Exactly solvable pieces for the spin-3/2 Heisenberg model on the centred pyrochlore lattice, J = (1/2, 1)

Spins 3/2 sit on the infinite centred pyrochlore lattice (an extra site inside every tetrahedron). Its 3D cell has six sites (A1 to A4, B1, B2), and A2(0,1,0) is A2 shifted by (0,1,0) cells. Each cell's 20 bonds form two symmetry classes:
class 1, J₁ = 1/2: A1–A2, A1–A2(0,1,0), A1–A3, A1–A3(1,0,0), A1–A4, A1–A4(0,0,−1), A2–A3, A2–A3(1,−1,0), A2–A4, A2–A4(0,−1,−1), A3–A4, A3–A4(−1,0,−1) (making a connected net)
class 2, J₂ = 1: A1–B1, A1–B2, A2–B1(0,−1,0), A2–B2, A3–B1(−1,0,0), A3–B2, A4–B1(0,0,1), A4–B2 (spokes, making a connected net)
H = Σ J Sᵢ·Sⱼ counts each bond once, with ħ = 1. Bound the ground-state energy per site, e.

Decimal bounds are rounded outwards (lower ones down, upper ones up). Gaps and percentages come from the printed numbers.

Let cₖ be the mean of ⟨S·S⟩ over class k. The classes have 2 and 4/3 bonds per site, so e = c₁ + (4/3)c₂. An operator inequality on a small piece, averaged over its symmetry copies, constrains c₁ and c₂ in any state. Minimizing e under such constraints gives a lower bound. A piece's sites are numbered as listed, and a sum of spins shares its letter with its quantum number.

Single bonds allow −15/4 ≤ c₁, c₂ ≤ 9/4, so e ≥ −35/4, with the optimum c = (−15/4, −15/4).

Stars.
(a) On the four-arm star {B1, A1, A2(0,1,0), A3(1,0,0), A4(0,0,−1)}, K = S₂+S₃+S₄+S₅ and T = S₁+K give S₁·K = (1/2)T(T+1) − (1/2)K(K+1) − 15/8, with minimum −21/2 at (K, T) = (6, 9/2) (next −9 at (5, 7/2), then −15/2 at (4, 5/2)). Its four bonds of class 2 give 4c₂ ≥ −21/2, which the last optimum's −15 violates.
(b) On the eight-arm star {A1, A2, A3, A4, B1, B2, A2(0,1,0), A3(1,0,0), A4(0,0,−1)}, K = S₂+…+S₉ and T = S₁+K give S₁·K = (1/2)T(T+1) − (1/2)K(K+1) − 15/8, with minimum −39/2 at (K, T) = (12, 21/2) (next −18 at (11, 19/2), then −33/2 at (10, 17/2)). Its bonds 1–2, 1–3, 1–4, 1–7, 1–8, 1–9 (class 1) and 1–5, 1–6 (class 2) give 6c₁ + 2c₂ ≥ −39/2, which the last optimum's −30 violates.
By (a) and (b), e = (1/4)(4c₂) + (1/6)(6c₁ + 2c₂) ≥ −21/8 − 13/4 = −47/8, now at c = (−19/8, −21/8).

Simplices.
(c) On the 5-site simplex {A1, A2, A3, A4, B2}, T = S₁+…+S₅ gives (the sum of all pairs' products among S₁, S₂, S₃, S₄, S₅) = (1/2)T(T+1) − 75/8, with minimum −9 at T = 1/2 (next −15/2 at 3/2, then −5 at 5/2). Its bonds 1–2, 1–3, 1–4, 2–3, 2–4, 3–4 (class 1) and 1–5, 2–5, 3–5, 4–5 (class 2) give 6c₁ + 4c₂ ≥ −9, which the last optimum's −99/4 violates.
By (a) and (c), e = (1/6)(4c₂) + (1/6)(6c₁ + 4c₂) ≥ −7/4 − 3/2 = −13/4, now at c = (1/4, −21/8).

Complete multipartite pieces.
(d) On the triangular bipyramid {A3, A4, B2, A1, A2}, K = S₄+S₅ and T = S₁+S₂+S₃+K give S₁·S₂ + S₁·S₃ + S₁·K + S₂·S₃ + S₂·K + S₃·K = (1/2)T(T+1) − (1/2)K(K+1) − 45/8, with minimum −45/4 at (K, T) = (3, 1/2) (next −39/4 at (3, 3/2), then −33/4 at (2, 1/2)). Its bonds 1–2, 1–4, 1–5, 2–4, 2–5 (class 1) and 1–3, 2–3, 3–4, 3–5 (class 2) give 5c₁ + 4c₂ ≥ −45/4, which the last optimum's −37/4 satisfies.
They gain nothing, as c = (1/4, −21/8) still satisfies all 4 inequalities kept for these pieces. The others aren't listed here.

Pieces with weighted inner bonds.
(e) On the 5-site simplex {B1, A1, A2(0,1,0), A3(1,0,0), A4(0,0,−1)}, K = S₂+S₃+S₄+S₅ and T = S₁+K give 2S₁·K + S₂·S₃ + S₂·S₄ + S₂·S₅ + S₃·S₄ + S₃·S₅ + S₄·S₅ = T(T+1) − (1/2)K(K+1) − 45/4, with minimum −27/2 at (K, T) = (2, 1/2) and (3, 3/2) (next −25/2 at (4, 5/2), then −23/2 at (1, 1/2)). Its bonds 2–3, 2–4, 2–5, 3–4, 3–5, 4–5 (class 1) and 1–2, 1–3, 1–4, 1–5 (class 2), counted with their weights, give 6c₁ + 8c₂ ≥ −27/2, which the last optimum's −39/2 violates.
By (e), e = (1/6)(6c₁ + 8c₂) ≥ −9/4, now at c = (−1/4, −3/2).

Trial states give upper bounds.
Put A4, B1 and B2 down and A1, A2 and A3 up in every cell. Then 6 of 12 and 6 of 8 bonds are antiparallel, so c = (0, −9/8) and e ≤ −3/2 = −1.5.
On each antiparallel bond of class 2, with i up and j down, now apply exp(−2iθ SˣᵢSʸⱼ), and write s = sin θ, u = cos θ. These gates commute, and a partner of spin S shortens a site's mean spin by u^(2S). Summing 2S over a site's partners gives m = 6 (A1, A2, A3), 0 (A4) and 9 (B1, B2). With g = uᵐ⁻¹, a gated bond's ⟨S·S⟩ is multiplied by gᵢgⱼ + s(gᵢ + gⱼ), and any other's by u^(2S) for each partner that its ends don't share:
  c₁ = 0
  c₂ = (9/16)u⁹ − (27/16)u¹³ − (27/16)su⁵ − (27/16)su⁸
At s = 0.17, c ≈ (0, −1.4234) and e ≤ −1.8978.
Or isolate the triangles {B1, A1, A2(0,1,0)} and {B2, A3, A4}, repeated in every cell. Rotation-averaged ground states make all other bonds vanish. On {B1, A1, A2(0,1,0)}, K = S₂+S₃ and T = S₁+K give S₁·K + (1/2)S₂·S₃ = (1/2)T(T+1) − (1/4)K(K+1) − 15/4, with minimum −39/8 at (K, T) = (2, 1/2) and (3, 3/2). So e ≤ (−2 × 39/8)/6 = −13/8 = −1.625.

Each row keeps the pieces above it, except in the last column. Gaps run from the exact fractions above to the −1.8978 of the gated state, relative to its magnitude.
pieces added | inequalities kept for these pieces (the strongest for each left side) | e ≥ | gap | e ≥ from these and single bonds
single bonds | 4 | −8.7500 | 361% | −8.7500
stars | 6 | −5.8750 | 210% | −5.8750
simplices | 4 | −3.2500 | 71% | −3.3750
complete multipartite pieces | 4 | −3.2500 | 71% | −4.2500
pieces with weighted inner bonds | 190 | −2.2500 | 19% | −2.2500
The last column also rests on:
  c₁ + 2c₂ ≥ −21/4, from equal weights on the triangle {A1, A2, B2}
  for simplices, e = (1/2)(c₁ + 2c₂) + (1/12)(6c₁ + 4c₂) ≥ −21/8 − 3/4 = −27/8
  for complete multipartite pieces, e = (8/15)c₂ + (1/5)(5c₁ + 4c₂) ≥ −2 − 9/4 = −17/4
Of the inequalities kept in all rows together, 198 aren't printed above, as no bound in the table needs them.

So −2.2500 ≤ e ≤ −1.8978. With e ≤ −1.8978, single bonds and the lettered inequalities force −1.103 ≤ c₁ ≤ 1.603; −2.625 ≤ c₂ ≤ −0.596.

Varying J₁ alone also uses:
  6c₁ + 16c₂ ≥ −57/2, from weights 4 (1–2, 1–3, 1–4, 1–5) and 1 (2–3, 2–4, 2–5, 3–4, 3–5, 4–5) on the 5-site simplex {B1, A1, A2(0,1,0), A3(1,0,0), A4(0,0,−1)}
  18c₁ + 32c₂ ≥ −105/2, from weights 8 (1–2, 1–3, 1–4, 1–5) and 3 (2–3, 2–4, 2–5, 3–4, 3–5, 4–5) on the 5-site simplex {B1, A1, A2(0,1,0), A3(1,0,0), A4(0,0,−1)}
  18c₁ + 40c₂ ≥ −135/2, from weights 10 (1–2, 1–3, 1–4, 1–5) and 3 (2–3, 2–4, 2–5, 3–4, 3–5, 4–5) on the 5-site simplex {B1, A1, A2(0,1,0), A3(1,0,0), A4(0,0,−1)}
  48c₁ ≥ −105/2, from weights 5 (1–2, 1–3, 1–4, 1–5, 1–6, 1–7) and 3 (2–3, 2–4, 3–4, 5–6, 5–7, 6–7) on the 7-site piece {A1, A2, A3, A4, A2(0,1,0), A3(1,0,0), A4(0,0,−1)}
  42c₁ + 26c₂ ≥ −57, from weights 4 (1–2, 1–3, 1–4, 1–5, 1–6, 1–7, 1–8, 1–9) and 3 (2–3, 2–4, 2–5, 3–4, 3–5, 4–5, 6–7, 6–8, 6–9, 7–8, 7–9, 8–9) on the 9-site piece {A1, A2, A3, A4, B2, B1, A2(0,1,0), A3(1,0,0), A4(0,0,−1)}
The bound is then a broken line:
J₁ | optimal c | e ≥
0 to 1/4 | (9/4, −21/8) | −7/2 + (9/2)J₁
1/4 to 3/10 | (5/4, −9/4) | −3 + (5/2)J₁
3/10 to 3/8 | (5/12, −15/8) | −5/2 + (5/6)J₁
3/8 to 1/2 | (−1/4, −3/2) | −2 − (1/2)J₁
1/2 to 14/13 | (−7/12, −5/4) | −5/3 − (7/6)J₁
14/13 to 2 | (−35/32, −177/416) | −59/104 − (35/16)J₁